Sum-rule bounds on the polarizability of trans-diazene

trans-Diazene, HNNH, is a chain H–N–N–H with dihedral angle τ (0° is cis), with its middle bond along z, lying in the yz plane when planar. It has N–H = 1.04 Å, N–N = 1.24 Å, ∠HNN = 107° and τ = 180°. Ĥ is the Coulomb Hamiltonian of 10 electrons (6 more are frozen) in 10 orbitals: 2bu² 3ag² 3bu² 1au² 4ag² of Hartree–Fock (RHF) in aug-cc-pVDZ, and the 5 virtual combinations spanning their coupled response to an electric field along z. Its rounded integrals define a finite-basis problem, not the continuum one. Energies are in Eh, with totals counted from E(RHF) = −110.019 Eh. The Fock levels are 2bu −0.939 (71% on N), 3ag −0.672 (73% on N), 3bu −0.651 (95% on N), 1au −0.521 (100% on N), 4ag −0.408 (87% on N), v₁ 0.111 (100% on N), v₂ 0.272, v₃ 0.308, v₄ 0.449 and v₅ 0.502. Percentages are uncertified weights of orbitals on sets of like atoms and, below, of vectors in excitations i → a of the RHF determinant (only the largest are listed).

ψ is the lowest of 5048 ¹Ag states (in C₂h). An excited state n, at ω above it, has strength s = |⟨n|Z|ψ⟩|², where Z sums the electrons' coordinates. Bound α_zz = 2Σs/ω in atomic units, from the sums m_k = Σsωᵏ, which are expectation values in ψ, and a sharp floor under ω. Bounds are rounded outwards. Widths are taken from the printed bounds; other table entries, intermediate steps and diagnostics use unrounded values.

Z takes ψ into 4948 excited ¹Bu states, as 34% 1au → v₁, 17% 4ag → v₃ and 14% 3ag → v₃. The lowest (81% 4ag → v₂) has ω ≥ Δ = 0.369. Both ψ and Δ come from an untimed diagonalization, and are then verified. The sums are m₀ = 5.53102, m₁ = 2.85295, m₂ = 1.57295 and m₃ = 0.959966. Putting every ω at Δ gives Unsöld's α_zz ≤ 2m₀/Δ = 11.062/0.369 ≈ 30.0. The mean is a₁ = m₁/m₀ = 0.51581, so by convexity α_zz ≥ 11.062/0.51581 ≈ 21.4. With the variance b₁² = m₂/m₀ − a₁² ≈ 0.01833, the worst case is a 2×2 matrix with elements a₁, b₁ and a* that has one level at Δ. That needs a* = 0.369 + 0.01833/(0.51581 − 0.369) ≈ 0.494, so α_zz ≤ 11.062/(0.51581 − 0.01833/0.4938) ≈ 23.2. From m₃ the true element is a₂ ≈ 0.9502, and 11.062/(0.51581 − 0.01833/0.9502) ≈ 22.27 is a lower bound again. In general the sums through m_2k fix k Lanczos steps, and α_zz = 2m₀/(a₁ − b₁²/(a₂ − b₂²/…)). As the derivatives of 1/ω alternate in sign, this is too low when cut off after a_k (Gauss), and too high when closed by the a* that puts a pole at Δ (Radau):
k | a_k | b_k | a* | α_zz ≥ | ≤ | width/middle
1 | 0.5158 | 0.1354 | 0.4938 | 21.4 | 23.2 | 8.1%
2 | 0.9502 | 0.6001 | 1.158 | 22.27 | 22.71 | 2.0%
3 | 2.015 | 0.8508 | 1.214 | 22.48 | 22.60 | 0.53%
4 | 2.553 | 1.062 | 1.211 | 22.524 | 22.559 | 0.16%
5 | 3.053 | 1.323 | 1.319 | 22.533 | 22.544 | 0.049%
6 | 3.499 | 1.618 | 1.571 | 22.5357 | 22.5391 | 0.015%

The 6 steps take 120 ms. At k = 2, Gauss puts the rounded strengths 5.112 at 0.477 and 0.419 at 0.989, and Radau 1.937 at 0.369, 3.562 at 0.585 and 0.032 at 1.670. The uncertified spectrum's main lines are 0.897 at 0.426 (78% 4ag → v₃), 2.41 at 0.432 (90% 1au → v₁) and 1.56 at 0.629 (83% 3ag → v₂). Radau's pole at Δ gives 46% of its bound, but the real level only 3.7% of α_zz. The upper side has 40% of the unrounded slack. The oscillator strengths sum to 2m₁ = 5.71, against 10 active electrons.

For comparison, coupled Hartree–Fock with all electrons and all of aug-cc-pVDZ gives α_zz = 23.7 (uncertified). At a frequency ν < 0.369, 2/ω becomes 1/(ω − ν) + 1/(ω + ν). At k = 6, the ν² coefficient of α_zz lies in [104.01, 104.37], and α_zz(ν) in:
ν | k = 1 | k = 2 | k = 6
0.11 | [22.4, 24.8] | [23.49, 24.18] | [23.8764, 23.8859]
0.22 | [26.2, 32.0] | [28.1, 30.6] | [29.226, 29.309]
0.33 | [36.3, 81.6] | [42.0, 70.4] | [48.8, 52.5]